TM gap above band 3 of a hexagonal photonic crystal of round rods, with plane group p31m

Light in the plane of an infinite crystal obeys −∇²E = (2πν)² εE, for the field perpendicular to the plane, where ν is 1 over the vacuum wavelength. The cell is spanned by two unit vectors 120° apart. With centres in fractional coordinates, ε = 6 in discs of radius 0.06 centred at (1/3, 2/3) and (2/3, 1/3); ε = 6 in discs of radius 0.12 centred at (0, 1/3), (1/3, 0) and (2/3, 2/3); and ε = 2 elsewhere. Bound max ν₃(k) and min ν₄(k) over the Brillouin zone.

Bounds, including that on |k|, are rounded outwards (lower ones down, upper ones up). So are the percentages that bound gap/midgap, which come from the printed bounds on ν.

Wave vectors are listed in the reciprocal basis, so exp(2πi G·r) is periodic for integers G = (h, j), and |G|² = (4/3)[h² + hj + j²]. The discs fill f = 2×π×0.06²/(√3/2) ≈ 0.02612 and 3×π×0.12²/(√3/2) ≈ 0.1567 of the cell. So ε has mean 2.731 and Fourier coefficients 4 × Σ f F S, where F = 2J₁(x)/x at x = 2π|G| × radius, and S is the mean of exp(−2πi G·r) over the centres. These are the first few, with each entry calculated from unrounded values:

G | G² | x | F | S | coefficient
(1, 0) | 4/3 | 0.44, 0.87 | 0.976, 0.908 | −0.5, 0 | −0.051
(1, 1) | 4 | 0.75, 1.51 | 0.931, 0.741 | 1, −0.5 − 0.866i | −0.135 − 0.403i
(2, 0) | 16/3 | 0.87, 1.74 | 0.908, 0.666 | −0.5, 0 | −0.047
(2, 1) | 28/3 | 1.15, 2.30 | 0.843, 0.468 | −0.5, 0 | −0.044
(3, 0) | 12 | 1.31, 2.61 | 0.801, 0.358 | 1, 1 | 0.308
(2, 2) | 16 | 1.51, 3.02 | 0.741, 0.221 | 1, −0.5 + 0.866i | 0.008 + 0.120i
(3, 1) | 52/3 | 1.57, 3.14 | 0.722, 0.182 | −0.5, 0 | −0.038

Write [g] for a function's matrix in the kept plane waves. Ritz's method, with [ε], gives upper bounds. By Cauchy–Schwarz, multiplication by a positive g is at least the operator that is [1/g]⁻¹ on those waves and 0 on the rest. Apply that to g = c − ε, with a constant c > 6. The omitted waves then decouple and see ε = c. So replacing [ε] by c − [1/g]⁻¹ gives lower bounds, so long as each omitted wave has |k + G|² ≥ cν².

Symmetry and time reversal leave 1/12 of the zone, a triangle with corners Γ = (0, 0), M = (1/2, 0) and K = (1/3, 1/3). There |k| ≤ 0.667, so c = (least omitted |G| − 0.667)²/0.83², rounded down, serves up to ν = 0.83. Where a coarse search puts the edges:

waves | next G² | c | ν₃ at Γ | ν₄ at M | time
13 | 16/3 | 3.91 | ≤ 0.612, no lower bound | ≤ 0.657, no lower bound | 4 ms
43 | 52/3 | 17.7 | [0.5901, 0.5971] | [0.6437, 0.6538] | 11 ms
121 | 48 | 56.9 | [0.5952, 0.5963] | [0.65088, 0.65185] | 54 ms
349 | 388/3 | 166 | [0.59594, 0.59615] | [0.65151, 0.65171] | 0.8 s

With 349 waves, the symmetry points and corners have:

k | vacuum ν² | ν₃ | ν₄
Γ | 0, 4/3 (×6) | [0.595, 0.597] | [0.706, 0.707]
M | 1/3 (×2), 1 (×2) | [0.546, 0.547] | [0.651, 0.652]
K | 4/9 (×3), 16/9 (×3) | [0.404, 0.405] | [0.775, 0.777]

The quadratic form is convex in k. So on a triangle, the top Ritz value in the centre's three lowest states is greatest at a corner, and bounds ν₃ from above. Five triangles give ν₃ ≤ 0.6094:

corners | its ν there
Γ, (1/8, 0), (1/12, 1/12) | 0.6094, 0.5861, 0.5795
(1/12, 1/12), (1/4, 0), (1/6, 1/6) | 0.5792, 0.5777, 0.5254
(1/8, 0), (1/4, 0), (1/12, 1/12) | 0.5864, 0.5682, 0.5782
(1/6, 1/6), M, K | 0.5231, 0.5763, 0.4101
(1/4, 0), M, (1/6, 1/6) | 0.5739, 0.5553, 0.5314

For ν₄, take the lower-bound form, replace it by its tangent in k at the centre, and add a large penalty, of rank three, on its own three lowest states there. The least eigenvalue is then at most ν₄², and concave in k, so it's least at a corner. Five triangles give ν₄ ≥ 0.6324:

corners | its ν there
Γ, (1/4, 0), (1/6, 1/6) | 0.6785, 0.6669, 0.6962
(1/6, 1/6), (1/3, 1/12), K | 0.7055, 0.6662, 0.7653
(1/4, 0), M, (1/6, 1/6) | 0.6654, 0.6324, 0.6991
(1/3, 1/12), (5/12, 1/6), K | 0.6633, 0.7033, 0.7696
(1/3, 1/12), M, (5/12, 1/6) | 0.6717, 0.6362, 0.6967

Now bisect the worst cell repeatedly, each half keeping its parent's bound if that is better.

triangles | max ν₃ ≤ | min ν₄ ≥ | gap/midgap ≥ | time
1 + 1 | 0.6716 | 0.6195 | not proved | 0.4 s
5 + 5 | 0.6094 | 0.6324 | 3.7% | 2.6 s
20 + 20 | 0.5962 | 0.6512 | 8.8% | 10 s
20 + 80 | 0.5962 | 0.6515 | 8.8% | 32 s

So 0.5962 < ν < 0.6515 has no TM mode. Conversely ν₃ ≥ 0.59594 at Γ and ν₄ ≤ 0.65171 at M, which encloses both edges and limits the ratio to 9.0%. Before rounding, the cutoff's uncertainty in those two levels makes up nearly all of the enclosures' combined width. Those two Ritz states hold 74% and 26% of their electric energy where ε = 6.

TE modes fill this gap: band 2 runs from below 0.375 at M to above 0.711 at Γ.

With 151 waves and other sizes:

radius | max ν₃ | min ν₄
0.045, 0.105 | [0.622, 0.625] | [0.672, 0.674]
0.055, 0.115 | [0.603, 0.606] | [0.658, 0.660]
0.065, 0.125 | [0.586, 0.588] | [0.642, 0.644]
0.075, 0.135 | [0.571, 0.573] | [0.624, 0.626]

Raising ε anywhere lowers every frequency, so 0.606 < ν < 0.642 stays free of TM modes even if each radius errs independently by up to 0.005.